Anticommuting sets for a multi-spin Ising model in a transverse field on an infinite decorated chain of three sites per cell

Each site has a spin ½ with Pauli matrices X, Y, Z, and a string is a product of these. H is the sum of h over all shifts of the site numbers by multiples of 3. Enclose the ground-state energy per cell, e₀, for
  (a) h = −Z₁Z₂Z₅ − Z₁Z₄Z₅ − Z₂Z₃Z₅Z₆ − 2X₁ − 5X₂ − 2X₃
  (b) h = −Z₁Z₂Z₅ + Z₁Z₄Z₅ + Z₂Z₃Z₅Z₆ − 5X₁ − 2X₂ − 5X₃
  (c) h = −4Z₁Z₂Z₅ − 2Z₁Z₄Z₅ − 4Z₂Z₃Z₅Z₆ − X₁ − 2X₂ − 2X₃
  (d) h = −2Z₁Z₂Z₅ − Z₁Z₄Z₅ − Z₂Z₃Z₅Z₆ − X₁ − X₂ − X₃

Bounds are rounded outwards (lower ones down, upper ones up). Percentages come from the rounded numbers as printed.

(a) Giving each term its own lowest eigenvalue, e₀ ≥ −12. After averaging the state over shifts, a string and its shifts have the same mean. These terms anticommute:
  Z₁Z₂Z₅ with X₁, X₂, X₅
  Z₁Z₄Z₅ with X₁, X₄, X₅
  Z₂Z₃Z₅Z₆ with X₂, X₃, X₅, X₆
A sum Σ aP of mutually anticommuting strings squares to Σ a², so it is at least −√(Σ a²). Splitting the terms into such groups,
  −2X₁ − Z₁Z₂Z₅ ≥ −√(4 + 1) = −√5
  −2X₃ − Z₂Z₃Z₅Z₆ ≥ −√(4 + 1) = −√5
  −5X₅ − Z₁Z₄Z₅ ≥ −√(25 + 1) = −√26
and e₀ ≥ −2√5 − √26 ≥ −9.5712.

Putting a = ⟨P⟩ gives Σ⟨P⟩² ≤ 1 on any such set. These inequalities can be added with weights, even where the sets overlap. The weighted sets
  2 × {Z₁Z₂Z₅, X₁}
  1 × {Z₁Z₂Z₅, X₂}
  3 × {Z₁Z₄Z₅, X₅}
  1 × {Z₂Z₃Z₅Z₆, X₂}
  2 × {Z₂Z₃Z₅Z₆, X₃}
add up to 3⟨Z₁Z₂Z₅⟩² + 3⟨Z₁Z₄Z₅⟩² + 3⟨Z₂Z₃Z₅Z₆⟩² + 2⟨X₁⟩² + 5⟨X₂⟩² + 2⟨X₃⟩² ≤ 9. By Cauchy–Schwarz, with each squared coupling divided by its coefficient in that sum,
  ⟨h⟩² ≤ 9·(1/3 + 1/3 + 1/3 + 4/2 + 25/5 + 4/2) = 90,
so e₀ ≥ −3√10 ≥ −9.4869.

For an upper bound, take the state with X₁ = X₂ = X₃ = 1, repeated every three sites. Only products of the fixed strings have nonzero means, so ⟨Z₁Z₂Z₅⟩ = ⟨Z₁Z₄Z₅⟩ = ⟨Z₂Z₃Z₅Z₆⟩ = 0. This gives ⟨h⟩ = −2 − 5 − 2 = −9.

Hence −9.4869 ≤ e₀ ≤ −9, a gap of 5.4% of the trial energy's depth below the spectrum's mean (at 0). A ring of 12 sites gives −9.135 (uncertified).

(b) Term by term, e₀ ≥ −15. Grouping the terms,
  −5X₁ − Z₁Z₂Z₅ ≥ −√(25 + 1) = −√26
  −5X₃ + Z₂Z₃Z₅Z₆ ≥ −√(25 + 1) = −√26
  −2X₅ + Z₁Z₄Z₅ ≥ −√(4 + 1) = −√5
and e₀ ≥ −√5 − 2√26 ≥ −12.4342.

The weighted sets
  5 × {Z₁Z₂Z₅, X₁}
  2 × {Z₁Z₄Z₅, X₁}
  3 × {Z₁Z₄Z₅, X₅}
  7 × {Z₂Z₃Z₅Z₆, X₃}
add up to 5⟨Z₁Z₂Z₅⟩² + 5⟨Z₁Z₄Z₅⟩² + 7⟨Z₂Z₃Z₅Z₆⟩² + 7⟨X₁⟩² + 3⟨X₂⟩² + 7⟨X₃⟩² ≤ 17. By Cauchy–Schwarz,
  ⟨h⟩² ≤ 17·(1/5 + 1/5 + 1/7 + 25/7 + 4/3 + 25/7) = 16099/105,
so e₀ ≥ −12.3824.

For an upper bound, take the state with X₁ = X₂ = X₃ = 1, repeated every three sites. Then ⟨Z₁Z₂Z₅⟩ = ⟨Z₁Z₄Z₅⟩ = ⟨Z₂Z₃Z₅Z₆⟩ = 0. This gives ⟨h⟩ = −5 − 2 − 5 = −12.

Hence −12.3824 ≤ e₀ ≤ −12, a gap of 3.2% of the trial energy's depth below the spectrum's mean (at 0). A ring of 12 sites gives −12.134.

(c) Term by term, e₀ ≥ −15. Grouping the terms,
  −X₁ − 2Z₁Z₄Z₅ ≥ −√(1 + 4) = −√5
  −2X₂ − 4Z₁Z₂Z₅ ≥ −√(4 + 16) = −2√5
  −2X₃ − 4Z₂Z₃Z₅Z₆ ≥ −√(4 + 16) = −2√5
and e₀ ≥ −5√5 ≥ −11.1804.

For an upper bound, take the state (unnormalized, with Z = 1 on ↑), repeated every three sites:
  |↑↑↑⟩ + 7|↑↑↓⟩ on sites 1, 5 and 9, with ⟨X₁⟩ = ⟨X₅⟩ = 0, ⟨Z₁⟩ = ⟨Z₅⟩ = ⟨Z₁Z₅⟩ = 1, ⟨X₉⟩ = 7/25, ⟨Z₉⟩ = ⟨Z₅Z₉⟩ = −24/25
A term's mean is the product of its parts' means in the blocks. This gives ⟨h⟩ = −4 − 2 − 4·(−24/25)·(−24/25) − 2·(7/25) = −10.2464.

Hence −11.1804 ≤ e₀ ≤ −10.2464, a gap of 9.1% of the trial energy's depth below the spectrum's mean (at 0). A ring of 12 sites gives −10.455.

(d) Term by term, e₀ ≥ −7. Grouping the terms,
  −X₁ − 2Z₁Z₂Z₅ ≥ −√(1 + 4) = −√5
  −X₃ − Z₂Z₃Z₅Z₆ ≥ −√(1 + 1) = −√2
  −X₅ − Z₁Z₄Z₅ ≥ −√(1 + 1) = −√2
and e₀ ≥ −2√2 − √5 ≥ −5.0645.

The weighted sets
  6 × {Z₁Z₂Z₅, X₁}
  2 × {Z₁Z₂Z₅, X₂}
  4 × {Z₁Z₄Z₅, X₅}
  5 × {Z₂Z₃Z₅Z₆, X₃}
add up to 8⟨Z₁Z₂Z₅⟩² + 4⟨Z₁Z₄Z₅⟩² + 5⟨Z₂Z₃Z₅Z₆⟩² + 6⟨X₁⟩² + 6⟨X₂⟩² + 5⟨X₃⟩² ≤ 17. By Cauchy–Schwarz,
  ⟨h⟩² ≤ 17·(4/8 + 1/4 + 1/5 + 1/6 + 1/6 + 1/5) = 1513/60,
so e₀ ≥ −5.0217.

For an upper bound, take the state, repeated every three sites:
  2|↑↑↑⟩ + 7|↑↑↓⟩ + |↑↓↓⟩ + |↓↑↓⟩ on sites 1, 5 and 9, with ⟨X₁⟩ = ⟨X₅⟩ = 14/55, ⟨Z₁⟩ = ⟨Z₅⟩ = 53/55, ⟨X₉⟩ = 28/55, ⟨Z₉⟩ = −47/55, ⟨Z₁Z₅⟩ = 51/55, ⟨Z₅Z₉⟩ = −9/11
This gives ⟨h⟩ = −2·(51/55)·(53/55) − (51/55)·(53/55) − (−9/11)·(−47/55)·(53/55) − 14/55 − 14/55 − 28/55 ≤ −4.3725.

Hence −5.0217 ≤ e₀ ≤ −4.3725, a gap of 15% of the trial energy's depth below the spectrum's mean (at 0). A ring of 12 sites gives −4.522.